Zero-point isotope shift between ¹²¹Sb⁷⁹Br and ¹²¹Sb⁸¹Br

The ³Σ⁻ state of ¹²¹Sb⁷⁹Br, not rotating and with electron spin ignored, is modelled in cm⁻¹ on the whole line by

H = −0.691956 d²/dx² + V, V = 23550y² + 600y³ + 1600y⁴ − 500y⁵, y = 1 − e⁻ˣ < 1.

Here x = 1.4(r − 2.514) for a bond length r in Å, and the reduced mass 47.7501 u gives the kinetic coefficient K = 0.691956. V was fitted to CCSD(T)/def2-TZVPP energies from 2.31 to 2.82 Å (rms error 0.8 cm⁻¹ about its unrounded minimum) and made to keep a single well outside that range; the rounded numbers define H.

For ¹²¹Sb⁸¹Br (reduced mass 48.4743 u) V is the same and K = 0.681618. With E(K) the lowest eigenvalue, bound Δ = E(0.691956) − E(0.681618), and the rms spread of r in ¹²¹Sb⁷⁹Br. All claims are about this model, not about experiment.

Bounds, including derived ones and any figure marked "at least", are rounded outwards (lower ones down, upper ones up). Percentages of Δ come from the printed bounds, and ⟨V⟩ is the printed upper bound less the kinetic energy.

Sturm's theorem gives V ≥ 23508(y + 4.2×10⁻⁵)² − 0.019, a Morse curve, so at each K used below

E(K) ≥ 1.000042√(23508K) − K/4 − 0.019.

This is 127.353 for ¹²¹Sb⁷⁹Br and 126.399 for ¹²¹Sb⁸¹Br. The state exp(−px − be⁻ˣ) has kinetic energy Kp/2. For ¹²¹Sb⁷⁹Br, p = 184.12 and b = 184.6 give 63.701469 and ⟨V⟩ ≈ 63.819015, so E ≤ 127.520484, with energy variance 0.04109. For ¹²¹Sb⁸¹Br, p = 185.52 and b = 186 give 63.226886 and ⟨V⟩ ≈ 63.338414, so E ≤ 126.565300, with energy variance 0.04061. From V ≥ 23500y² − 1, the next levels are at least 379.9 and 377.1. Temple's inequality subtracts 0.04109/252.38 and 0.04061/250.53, leaving the lower bounds 127.520320 and 126.565137.

Subtracting gives 0.78 ≤ Δ ≤ 1.13 with the Morse bound. But H is linear in K, so E(K) is concave, and the slope Δ/0.010338 lies between those of chords reaching a distance h further out on either side, to fictitious masses. Errors in E are then multiplied by 0.010338/h, while curvature costs more as h grows. With h = 0.1, the Morse formula gives E(0.791956) ≥ 136.233 and E(0.581618) ≥ 116.77, so

(136.233 − 127.520484)/0.1 ≤ Δ/0.010338 ≤ (126.5653 − 116.77)/0.1, or 0.90 ≤ Δ ≤ 1.02.

The table repeats this with three grades of bound on E, each also calculated at the fictitious masses. The last multiplies the trial state by a sextic in y (5 ms per mass), which gives [127.5204283, 127.5204284] and [126.5652443, 126.5652444] for the two real ones.

Δ from | Morse | Temple | Temple, 7 functions
subtraction | [0.78, 1.13] | [0.95502, 0.95535] | [0.9551839, 0.9551841]
h = 0.3 | [0.85, 1.11] | [0.86, 1.10] | [0.86, 1.10]
h = 0.1 | [0.90, 1.02] | [0.919, 0.997] | [0.919, 0.997]
h = 0.03 | [0.88, 1.03] | [0.941, 0.970] | [0.941, 0.970]
h = 0.007 | [0.70, 1.21] | [0.948, 0.962] | [0.949, 0.962]
h = 0.001 | [−0.8, 2.7] | [0.949, 0.961] | [0.9512, 0.9592]

With the Morse bound, chords at h = 0.1 narrow the width from 37% of Δ to 13%. With Temple's, subtraction (0.035% of Δ) beats the best chords (1.3%, at h = 0.001). With 7 functions, subtraction (2.1×10⁻⁵% of Δ) beats the best chords (0.84%, at h = 0.001). The table's best ends give 0.9551839 ≤ Δ ≤ 0.9551841 cm⁻¹. The harmonic rule √23550·(√0.691956 − √0.681618) = 0.957181 is too high by at least 0.0019; less the Morse term 0.010338/4 it is 0.954597, too low by at least 0.00058.

The slope dE/dK is ⟨−d²/dx²⟩. Chords to K = 0.691956 ± 0.0007, with 11 functions, put it between 92.024 and 92.072, so Heisenberg's inequality gives Var x ≥ 1/(4·92.072). In the other direction, the sum rule Σₙ(Eₙ − E₀)|x₀ₙ|² = 0.691956 gives Var x ≤ 0.691956/(E₁ − E₀). From V ≥ 23500y² − 1, E₂ ≥ 632, and Lehmann's method with 10 functions proves E₁ − E₀ ≥ 254.115. Dividing by the scale 1.4 Å⁻¹, the rms spread of r in ¹²¹Sb⁷⁹Br lies in [3.7220, 3.7274] pm. A grid solution has 3.7249 pm, with 0.26% of the sum rule beyond n = 1 (both uncertified). The harmonic value 3.71859 pm is too low by at least 0.0034 pm.

Gaps and ratios use the printed bounds unless stated. Intermediate decimals and uncertified values are each rounded from full precision, but the Morse term is subtracted from the harmonic rule as printed.